A lower bound worked in full for CSO with C–S–O at 105°, (4e, 3o)

The model geometry is linear, with these bond lengths in Å: C–S 1.54; S–O 1.48. From there the angle C–S–O is set to 105°. H is the Coulomb Hamiltonian of 4 electrons in the 3 natural orbitals of a ¹A′ CASSCF/cc-pVDZ solution, with 13 inner orbitals (12 a′, 1 a″) kept full.

Orbitals (Cs labels; main atomic weights):
1 (a″): π(S–O); O 2p 72%, S 3p 26%
2 (a″): mixed π; C 2p 49%, S 3p 34%
3 (a″): π*(C–S); C 2p 50%, S 3p 40%

With E_pq = Σ_σ a†_pσ a_qσ, and leaving out the constant energy of the nuclei and inner orbitals, H = Σ h_pq E_pq + ½ Σ (pq|rs)(E_pq E_rs − δ_qr E_ps). The integrals below, rounded to whole millihartrees (mEh), define this finite model, whose lower bounds say nothing about the continuum. Those not related to them by permutation symmetry are zero.
h₁₁ = −1765, h₂₂ = −1445, h₃₃ = −1206, h₁₂ = 9, h₁₃ = 44, h₂₃ = −97
(11|11) = 579, (22|22) = 411, (33|33) = 430, (11|22) = 337, (11|33) = 332, (22|33) = 409
(12|12) = 70, (13|13) = 56, (23|23) = 123
(11|12) = −98, (11|13) = −70, (11|23) = 93, (12|13) = 58, (12|22) = 25, (12|23) = −21, (12|33) = 28, (13|22) = 6, (13|23) = 6, (13|33) = 13, (22|23) = −36, (23|33) = −45

Enclose its lowest singlet energy E by a trial state and a certificate short enough to check.

Energy bounds are rounded outwards (lower ones down, upper ones up), and floors on eigenvalues are rounded down. Gaps come from the printed energies.

The determinant Φ with occupations |220⟩ has E₀ = 2h₁₁ + 2h₂₂ + (11|11) + (22|22) + 4(11|22) − 2(12|12) = −4222. These orthogonal functions have its spin:
E₃₂²Φ/2, with coupling to Φ (23|23) = 123, lies −2h₂₂ + 2h₃₃ − (22|22) + (33|33) − 4(11|22) + 4(11|33) + 2(12|12) − 2(13|13) = 505 above it
E₃₁²Φ/2, with coupling to Φ (13|13) = 56, lies −2h₁₁ + 2h₃₃ − (11|11) + (33|33) − 4(11|22) + 4(22|33) + 2(12|12) − 2(23|23) = 1151 above it
On Φ and these, H − E₀ has the lower triangle [0; 123, 505; 56, 70, 1151]. The coefficients 1, −0.23, −0.03 give E ≤ −4222 − 31.2236/1.0538 ≤ −4251.62. Full CI, which is numerically exact, gives E ≤ −4251.658, so the correlation energy E₀ − E is 29.658 mEh.

On 4 electrons, H is a sum over pairs of K = (h + h′)/3 + v, where h and h′ act on the pair's two electrons and v is their repulsion. A singlet has on average 3 singlet and 3 triplet pairs. Each costs at least K's lowest eigenvalue for its spin (the D condition). The normalized pair 11 has 2×(−1765)/3 + 579 = −597.7, and 12 has (−1765 − 1445)/3 + 337 ± 70. Here are K's blocks, as rounded lower triangles, each with a floor on its eigenvalues that was proved by exact elimination.
Singlet 11, 12, 13, 22, 23, 33: [−597.7; −134.4, −663.0; −78.3, 118.7, −602.3; 70.0, 39.6, −29.7, −552.3; 82.0, −0.3, 37.0, −96.6, −351.7; 56.0, 8.5, 39.1, 123.0, −109.4, −374.0] ≥ −815.6
Triplet 12, 13, 23: [−803.0; 2.7, −714.3; −41.7, 25.0, −597.7] ≥ −811.8
So E ≥ −3×815.6 − 3×811.8 = −4882.2, a gap of 2126% of the correlation energy.

Holes give the Q condition. The full shell has the Fock elements F₁₁ = −1765 + 579 + 2×337 − 70 + 2×332 − 56 = 26, F₂₂ = −1445 + 411 + 2×337 − 70 + 2×409 − 123 = 265, F₃₃ = −1206 + 430 + 2×332 − 56 + 2×409 − 123 = 527, F₁₂ = −14, F₁₃ = 20 and F₂₃ = −50, and the energy tr(h + F) = −3598. Its 2 holes have −F for h and the same repulsion, and form one singlet pair.
Singlet 11, 12, 13, 22, 23, 33: [527.00; −118.79, 116.00; −127.28, 201.00, −165.00; 70.00, 55.15, −29.70, −119.00; 82.02, −35.00, 48.00, 19.80, −260.00; 56.00, 8.49, −9.90, 123.00, 7.07, −624.00] ≥ −653.66
So E ≥ −3598 − 653.66 = −4251.66, which is exact but for rounding, since any state of one pair is allowed.